Rabi-coupled bosons on the cross-linked ladder at filling 1

Each site of the infinite cross-linked ladder (two legs, with both diagonals in every square) holds any number of bosons a and b, with n = n_a + n_b. A site has 2 leg bonds, 1 rung bond and 2 diagonal bonds.
H = −Σ_leg K_ij − ¼ Σ_rung K_ij − Σ_diagonal K_ij + Σ u_i, with K_ij = a_i†a_j + b_i†b_j + h.c. and u = (3/2)n_a(n_a − 1) + (3/2)n_b(n_b − 1) + (3/2)n_a n_b − (3/2)(a†b + b†a).
Bound e, the lowest energy per site at mean density ⟨n⟩ = 1.

Bounds and percentage ranges are rounded outwards (lower ends down, upper ends up). Gaps and other percentages come from the printed numbers.

Anderson's bound writes H as a sum of overlapping cluster Hamiltonians h, each at least its lowest level. A chemical potential handles the density: replacing u by v = u + 4n shifts e by 4. Each h conserves N = Σ n, so small N can be diagonalized (levels at or near the minimum are rounded down, to certified floors). For the tail of large N, h is bounded by a sum of one-site floors, since ±K_ij ≤ n_i + n_j, and minimizing over the composition, with a†b + b†a ≤ n, gives u ≥ (9/8)n² − 3n.
A leg bond has h = −K₁₂ + (4/17)(v₁ + v₂). On |b, b⟩, |a, b⟩, |a, a⟩, |b², 0⟩, |ab, 0⟩, |a², 0⟩ (symmetrized) it is [32/17, −(6/17)√2, 0, −2, 0, 0; −(6/17)√2, 32/17, −(6/17)√2, 0, −2, 0; 0, −(6/17)√2, 32/17, 0, 0, −2; −2, 0, 0, 44/17, −(6/17)√2, 0; 0, −2, 0, −(6/17)√2, 38/17, −(6/17)√2; 0, 0, −2, 0, −(6/17)√2, 44/17]. For N = 0…4 the lowest levels are 0, −0.412, −0.5819, −0.503, −0.172. For whole n the floor is (9/34)n² − (13/17)n ≥ 0.6n − 291/170 on each end, so h ≥ 0.6N − 291/85, which is at least −0.4236 from N = 5 on.
A rung bond has 1/4 times the h of a leg bond.
A diagonal bond has the same h as a leg bond.
So e ≥ −4 − 0.5819 + 1/2 × (−0.1455) − 0.5819 ≥ −5.237.

Trial states bound e from above. The best Gutzwiller product of one-site states that was found has probabilities P(0), P(1), … ≈ 0.303, 0.446, 0.205, 0.042, 0.004, <0.001, … with |⟨a⟩| = 0.70 and |⟨b⟩| = 0.70. From its unrounded amplitudes, on-site energy −0.7107 and hopping −4.1146 give e ≤ −4.825. Products of clusters of 2 sites, holding 1/2 of the diagonal bonds, give −4.830. Matrix-product states of bond dimension 2, 4 and 8 give −4.863, −4.876 and −4.878.

In the table, a cluster's bonds first have equal weights within a class, each with its share of its ends. Then each u, n and bond gets its own weight. The chemical potential is optimized for every entry. Sectors up to the listed N (lower for a row's smaller clusters) are certified one by one, on symmetric states, which hold the lowest level by Perron–Frobenius. A 4-clique is four mutually bonded sites, and also counts as two triangles on one bond. Gaps from the reweighted bounds to −4.878 are relative to T = 4.12, the size of the hopping energy in the matrix-product state.
clusters | sites | N ≤ | states in the largest sector | e ≥ (equal) | e ≥ (reweighted) | gap | seconds
bonds | 2, 2, 2 | 18 | 670 | −5.237 | −5.237 | 8.7% | 1
pairs of adjacent bonds of one class + rung bonds | 3, 3, 2 | 8 | 671 | −5.101 | −5.093 | 5.2% | 0.4
triangles | 3 | 8 | 1287 | −5.091 | −5.089 | 5.1% | 0.3
4-cliques | 4 | 10 | 4904 | −5.024 | −5.024 | 3.5% | 0.3
two triangles on one bond | 4, 4, 4 | 10 | 10256 | −5.024 | −5.024 | 3.5% | 2

At the optimum the 4-site cluster has N = 4, and P(n) ≈ 0.265, 0.497, 0.212, 0.025, 0.001, <0.001, …, against 0.291, 0.462, 0.207, 0.037, 0.003, <0.001, … in the matrix-product state. Thus −5.024 ≤ e ≤ −4.878, and the Gutzwiller bound is too high by 1.2% to 4.9% of T.

With the hopping scaled by s, using reweighted 4-cliques:
s | e ≥ | Gutzwiller e ≤
1/4 | −2.015 | −1.888
1/2 | −2.971 | −2.809
3/4 | −3.988 | −3.804
5/4 | −6.068 | −5.859
3/2 | −7.118 | −6.900
2 | −9.226 | −8.996
As e is concave in s, the true hopping energy at s = 1 is at least (−9.226 + 4.878)/1 = −4.348 and at most (−4.878 + 2.015)/0.75 < −3.817.